Glauber dynamics of the Ising ferromagnet in a field on the anisotropic honeycomb lattice

Every site of the anisotropic honeycomb lattice (each site has 2 zigzag bonds and 1 vertical bond) has a spin + or −. A configuration's weight has a factor 5/2 per zigzag bond with equal spins, 5/3 per vertical bond with equal spins and 5 per +. At rate 1 each site is redrawn given the rest. Bound the generator's least nonzero decay rate Δ, for all large periodic systems whose sides are multiples of 6 cells.

All bounds and ranges are rounded outwards (lower limits down, upper ones up). The percentage width comes from the printed bounds.

Dobrushin's bound. A one-site difference between two coupled copies heals at rate 1. It spreads to a neighbour no faster than its influence, the total variation by which it changes that neighbour's law. So Δ ≥ 1 − Σ influence. Throughout, outside neighbours are treated as independent, even if shared or adjacent, which only adds cases. A site's law, as one neighbour (the partner) changes, with one row for each value of its odds:
other neighbours | odds +:− without the partner | P(+) if the partner is +, − | influence (decimals rounded up)
zigzag bond:
zigzag +, vertical + | 125:6 | 625/637, 25/28 | 225/2548
zigzag +, vertical − | 15:2 | 75/79, 3/4 | 63/316
zigzag −, vertical + | 10:3 | 25/28, 4/7 | 9/28
zigzag −, vertical − | 6:5 | 3/4, 12/37 | 63/148
vertical bond:
zigzag ++ | 125:4 | 625/637, 75/79 | 0.0318
zigzag +− | 5:1 | 25/28, 3/4 | 1/7
zigzag −− | 4:5 | 4/7, 12/37 | 64/259
Here 1 − (2·63/148 + 1·64/259) is about −0.098, so it fails.

Pairs. Minus the generator is a sum H of projectors hₓ = 1 − (conditional average over site x), which commute unless adjacent, so H² ≥ H + Σ{h,h′} over bonds. Also {h,h′} ≥ −c(h + h′), with c the two sites' maximal correlation given the rest. The largest distinct values:
bond | their odds without each other | joint weights | c²
zigzag | 6:5, 6:5 | [[36,12], [12,25]] | 756²/(48·37·48·37) = 3969/21904
vertical | 4:5, 4:5 | [[16,12], [12,25]] | 256²/(28·37·28·37) = 4096/67081
So the largest c on each bond equals the largest influence, and this gains nothing on Dobrushin.

The coefficient of h may depend on the other sites, which h leaves alone. An exact check shows {h,h′} + ah + a′h′ ≥ 0 with these a, listed by the site's odds without its partner, for partner +, −:
zigzag bond: 125:6 → 0.27, −0.02; 15:2 → 0.37, 0.06; 10:3 → 0.49, 0.15; 6:5 → 0.6, 0.28
vertical bond: 125:4 → 0.16, −0.03; 5:1 → 0.23, 0.04; 4:5 → 0.4, 0.15
Over its bonds, a site's a add up to 2·0.27 + 0.16 = 0.7 amid zigzag ++, vertical +; 2·0.37 − 0.03 = 0.71 amid zigzag ++, vertical −; −0.02 + 0.49 + 0.23 = 0.7 amid zigzag +−, vertical +; 0.06 + 0.6 + 0.04 = 0.7 amid zigzag +−, vertical −; 2·0.15 + 0.4 = 0.7 amid zigzag −−, vertical +; 2·0.28 + 0.15 = 0.71 amid zigzag −−, vertical −. The largest possible sum is 0.71, so Δ ≥ 0.29.

Clusters. A semidefinite program shares the products in H² among the bonds and the connected sets of k sites, so that each set's Σb{h,h′} + Σah is ≥ 0 for every boundary. Then Δ ≥ 1 − Σa, summed over the sets that contain a site.
k | shapes | boundary cases | Δ ≥ (each a constant) | Δ ≥ (each a depends on the neighbours) | unknowns in the latter | seconds
2 | 2 | 16 | fails (≈ −0.098) | 0.312 | 14 | 0.03
3 | 2 | 60 | 0.0864 | 0.525 | 55 | 0.07
4 | 5 | 187 | 0.239 | 0.679 | 132 | 1
5 | 8 | 698 | 0.318 | 0.719 | 345 | 26
Without the positive products of non-neighbours, k = 5 gives 0.378.

Upper bound. Δ ≤ ⟨H²⟩/⟨H⟩ for any test function. Take Σεₓuₓ, with u = 1, −1 on +, − and ε of one sign. With dₓ = hₓuₓ, the ratio is 1 + 2Σ_bonds Re(ε*ε′)⟨dd′⟩/Σ_sites |ε|²⟨d²⟩. Each average lies between its extremes over all boundary conditions of a surrounding patch:
patch | ⟨d²⟩ | ⟨dd′⟩ zigzag | ⟨dd′⟩ vertical | Δ ≤
6 sites (0.01 s) | 0.09 to 0.291 | −0.0647 to −0.0088 | −0.0317 to −0.0033 | 0.929
10 sites (0.01 s) | 0.091 to 0.144 | −0.0277 to −0.0089 | −0.0115 to −0.0034 | 0.853
14 sites (0.02 s) | 0.092 to 0.104 | −0.0127 to −0.009 | −0.00556 to −0.00348 | 0.794
20 sites (0.4 s) | 0.0922 to 0.0956 | −0.0102 to −0.0091 | −0.004 to −0.00349 | 0.774
Per cell, the last is 1 + (−4·0.0091 − 2·0.00349)/(2·0.0956). So 0.719 ≤ Δ ≤ 0.774, a width of 7.1% of the upper bound.